Ground-state bootstrap of a Kerr oscillator with three-photon driving

A bosonic mode a has, with no cut-off on the number of quanta,
  H = a†²a² − (a†³ + a³).
Bound its lowest eigenvalue E₀ on both sides.

Bounds, including derived ones, are rounded outwards (lower ones down, upper ones up). Widths and growth factors come from the printed numbers, and keep two significant digits.

H conserves a†a modulo 3. Means are taken in a ground state, averaged over all phase rotations that fix H and complex conjugation, so they are real. The equation of motion is
  [a, H] = 2a†a² − 3a†²
For y(m, n) = ⟨a†ᵐaⁿ⟩, stationarity is the recursion
  2(m − n) y(m + 1, n + 1) + 3n y(m + 2, n − 1) − 3m y(m − 1, n + 2) + (m − n)(m + n − 1) y(m, n) + 3n(n − 1) y(m + 1, n − 2) − 3m(m − 1) y(m − 2, n + 1) + n(n − 2)(n − 1) y(m, n − 3) − m(m − 2)(m − 1) y(m − 3, n) = 0
Some of its first cases, as ⟨[O, H]⟩ = 0, are
  O = a³: 6⟨a†a⁴⟩ − 9⟨a†²a²⟩ + 6⟨a³⟩ − 18⟨a†a⟩ − 6 = 0
  O = a†a⁴: 6⟨a†²a⁵⟩ + 3⟨a⁶⟩ − 12⟨a†³a³⟩ + 12⟨a†a⁴⟩ − 36⟨a†²a²⟩ − 24⟨a†a⟩ = 0
No operator lowers the ground energy, so ⟨O†[H, O]⟩ ≥ 0:
  O = a: −2⟨a†²a²⟩ + 3⟨a³⟩ ≥ 0
  O = a†: 2⟨a†²a²⟩ − 3⟨a³⟩ + 4⟨a†a⟩ ≥ 0
  O = a†a: 9⟨a³⟩ ≥ 0
  O = a²: −4⟨a†³a³⟩ + 6⟨a†a⁴⟩ − 2⟨a†²a²⟩ + 6⟨a³⟩ ≥ 0
  O = a†²: 4⟨a†³a³⟩ − 6⟨a†a⁴⟩ + 26⟨a†²a²⟩ − 18⟨a³⟩ + 32⟨a†a⟩ + 4 ≥ 0

For a short certificate, H equals −4 + Σ v†Gv, where the positive pivots of G's Gaussian elimination show that it is a sum of squares:
  v = (a†a, 1), G = [0.241, −0.7805; −0.7805, 2.68], pivots ≈ 0.24, 0.15
    v†Gv = 0.241a†²a² − 1.32a†a + 2.68
  v = (a², a†), G = [0.759, −1; −1, 1.32], pivots ≈ 0.76, 0.0025
    v†Gv = 0.759a†²a² − (a†³ + a³) + 1.32a†a + 1.32
So E₀ ≥ −4.

By themselves, squares O†O with O above degree 2 add nothing, since their leading terms can't cancel. They count in the rows that impose both ⟨O†O⟩ ≥ 0 and ⟨O†[H, O]⟩ ≥ 0. The table has the least and greatest ⟨H⟩ that the constraints allow, for all O up to a degree, from exactly checked semidefinite duals. The width between them is relative to 1.02, the best upper bound's gain over the best coherent state, whose energy is about −1.688.

constraints | free moments | lower | upper | width | seconds
squares only | 3 | −3.838 | none | — | 0.01
both, degree 2 | 4 | −3.838 | −0.722 | 3.1 | 0.03
both, degree 3 | 6 | −3.034 | −1.379 | 1.6 | 0.04
both, degree 4 | 8 | −2.7144 | −2.222 | 0.48 | 0.1
both, degree 5 | 9 | −2.71284131 | −2.712790 | 5.0×10⁻⁵ | 0.1
both, degree 6 | 11 | −2.71284086 | −2.71284085 | 9.8×10⁻⁹ | 0.2

A trial state with 70 oscillator states gives E₀ ≤ −2.71284085. With constraints left out at degree 5, each bound's distance from the opposite end of the best interval, [−2.71284086, −2.71284085], grows by the factor in brackets:

restriction | lower | upper
O above degree 2 only annihilates | −3.751 (×2.3×10⁶) | −1.361 (×27000)
O above degree 2 has at most one creation operator | −2.883 (×3.7×10⁵) | −2.187 (×10000)
⟨O†[H, O]⟩ ≥ 0 only to degree 4, stationarity kept | −2.7128439 (×6.6) | −2.539 (×3400)
⟨O†O⟩ only to degree 4 | −2.71304 (×430) | −2.551 (×3200)

With ⟨H⟩ at most the trial state's energy, the constraints bound other means, beside uncertified values.

mean of | certified at degree 5 | an optimum with squares only
a†a | [1.93719, 1.93722] | 3.25
a†²a² | [4.67294, 4.67300] | 7.33

The best coherent state, rounded to a = 1.5, gives E₀ ≤ −1.687. On the Fock states |1⟩, |4⟩, |7⟩, |10⟩, |13⟩,
  H = [0, −2√6, 0, 0, 0; −2√6, 12, −√210, 0, 0; 0, −√210, 42, −12√5, 0; 0, 0, −12√5, 90, −2√429; 0, 0, 0, −2√429, 156],
and the vector (1, 0.55, 0.22, 0.07, 0.02) gives E₀ ≤ −2.7075. The ratio ⟨a†²a²⟩/⟨a†a⟩² is in [1.2451, 1.2453], so the quanta are bunched.